Is there a complete gap above band 3 of a square lattice with plane group p4mm?

An atom in the infinite continuum has H = −∇² + V with

V = −0.8 (cos x + cos y) − 1.5 cos x cos y + 0.4 (cos 2x cos y + cos x cos 2y).

Lengths are in units of a/2π and energies of (2πħ/a)²/2m, for a square of side a. Reciprocal vectors G = (h, j) have integer entries, and |G|² = h² + j². Bound Δ = min E₄(k) − max E₃(k), over the whole Brillouin zone of the primitive cell.

Bounds are rounded outwards (lower ones down, upper ones up), and squared distances are rounded up. Percentages and bounds on Δ come from the printed numbers, unless marked “before rounding” or “by slope”.

Term by term V ≥ −(0.8×2 + 1.5×1 + 0.4×2) = −3.9, and subdividing the cell proves V ≥ v = −2.31. Treated as separate oscillators (uncertified), the wells give Δ ≈ 0.78.

well at (in units of π) | per primitive cell | V | curvatures κ | quanta √(2κ) | lowest level
(0, 0) | 1 | −2.30 | 0.300, 0.300 | 0.775, 0.775 | −1.53
(1, 1) | 1 | −0.70 | 2.70, 2.70 | 2.32, 2.32 | 1.62

Symmetry and time reversal leave 1/8 of the zone, a triangle with corners Γ = (0, 0), X = (1/2, 0) and M = (1/2, 1/2), where |k|² ≤ 1/2. Plane waves up to a cutoff give upper bounds. On the rest H(k) ≥ d(G) = (|G| − |k|max)² − 2.31. If every d exceeds 1.2, subtracting Σ V|G⟩⟨G|V/(d − 1.2) over them (Schur) gives a lower matrix, whose levels below 1.2 are lower bounds at every k. Where a coarse search puts the edges, the two matrices give:

G² up to | waves | least d | E₃ at X | E₄ at M
2 | 9 | (√4 − 0.707)² − 2.31 ≈ −0.6 | ≤ 0.699, no lower bound | ≤ 0.903, no lower bound
5 | 21 | (√8 − 0.707)² − 2.31 ≈ 2.2 | [0.320, 0.441] | [0.765, 0.853]
13 | 45 | (√16 − 0.707)² − 2.31 ≈ 8.5 | [0.42309, 0.42326] | [0.82390, 0.82412]
29 | 97 | (√32 − 0.707)² − 2.31 ≈ 22.2 | [0.423169, 0.423170] | [0.823968, 0.823969]

With 97 waves, the symmetry points and corners show that Δ ≤ 0.824 − 0.423 = 0.401:

k | levels for V = 0 | lower bands, roughly | E₃ | E₄
Γ | 0, 1 (×4) | −1.03, 0.40 | [0.401, 0.402] | [0.824, 0.825]
X | 1/4 (×2), 5/4 (×4) | −1.02, 0.23 | [0.423, 0.424] | [1.138, 1.139]
M | 1/2 (×4) | −1.01, 0.29 | [0.289, 0.290] | [0.823, 0.824]

In between, use that H(k) − |k|² is affine in k. Cut the domain into six cells and freeze the three lowest states of each centre. Their top Ritz value is at least E₃ and convex in k, so the corners prove E₃ ≤ 0.483:

corners | top Ritz value there
Γ, (1/4, 0), (1/8, 1/8) | 0.459, 0.435, 0.403
(1/8, 1/8), (1/4, 0), (1/4, 1/4) | 0.395, 0.469, 0.370
(1/4, 0), X, (1/4, 1/4) | 0.443, 0.483, 0.427
(1/4, 1/4), (3/8, 1/8), (1/2, 1/4) | 0.370, 0.411, 0.374
(1/4, 1/4), (1/2, 1/4), M | 0.370, 0.372, 0.351
(3/8, 1/8), X, (1/2, 1/4) | 0.405, 0.475, 0.390

For E₄, cut the domain afresh, and in each cell add to the lower matrix a large multiple of the projector on the centre's three lowest states. That has rank three, so the least eigenvalue μ is still at most E₄. For any point c, μ − |k − c|² is concave in k, so its least value at the corners bounds the whole cell. With rounded entries this gives E₄ ≥ 0.792:

corners | μ there | c | squared distance to c | least difference
Γ, (1/4, 0), (1/8, 1/8) | 0.792, 0.953, 0.896 | Γ | 0, 0.063, 0.032 | 0.792
(1/8, 1/8), (1/4, 0), (1/4, 1/4) | 0.902, 0.939, 0.984 | (1/8, 1/8) | 0, 0.032, 0.032 | 0.902
(1/4, 0), X, (1/4, 1/4) | 0.959, 1.134, 0.950 | (0.25, 0.14) | 0.020, 0.083, 0.013 | 0.937
(1/4, 1/4), X, (1/2, 1/4) | 0.951, 1.134, 0.941 | (0.4, 0.25) | 0.023, 0.073, 0.010 | 0.928
(1/4, 1/4), (1/2, 1/4), (3/8, 3/8) | 0.982, 0.930, 0.882 | (3/8, 3/8) | 0.032, 0.032, 0 | 0.882
(3/8, 3/8), (1/2, 1/4), M | 0.879, 0.933, 0.801 | M | 0.032, 0.063, 0 | 0.801

Conversely, E₃ ≥ 0.423169 at X and E₄ ≤ 0.823969 at M, so Δ ≤ 0.400800. The slack is the distance to that, as a share of its size. Now bisect the worst cell repeatedly, each half keeping its parent's bound if that is better. Here the corner values and distances aren't rounded. For comparison, the last column uses only that √(E + 2.31) has slope at most 1 in k, with at least as many cells.

cells | max E₃ ≤ | min E₄ ≥ | Δ ≥ | slack | time | Δ ≥, by slope
1 + 1 | 0.624 | 0.592 | −0.032 | 108% | 9 ms | −1.941
6 + 6 | 0.483 | 0.792 | 0.309 | 23% | 63 ms | −0.648
24 + 24 | 0.4269 | 0.8239 | 0.3970 | 0.95% | 0.3 s | −0.063
100 + 24 | 0.423171 | 0.823955 | 0.400784 | 0.0040% | 0.5 s | 0.233

So 0.400784 ≤ Δ ≤ 0.400800, and the gap is complete. Before rounding, the cutoff's uncertainty in the two levels behind the upper bound makes up 1.2% of this interval. Discarding the cells whose bounds rule them out puts the maximum within 0.013 of X and the minimum within 0.0056 of M, up to symmetry, so the gap is indirect. The oscillator estimate is about 1.9 times the gap.

The same proof at other depths gives:

V scaled by | max E₃ | min E₄ | Δ
0.25 | [1.103, 1.105] | [0.600, 0.601] | [−0.505, −0.502]
0.5 | [0.914, 0.917] | [0.688, 0.689] | [−0.229, −0.225]
0.75 | [0.686, 0.688] | [0.763, 0.764] | [0.075, 0.078]
1 | [0.423169, 0.423171] | [0.823955, 0.823969] | [0.400784, 0.400800]

The gap opens between 0.5 and 0.75 times this depth.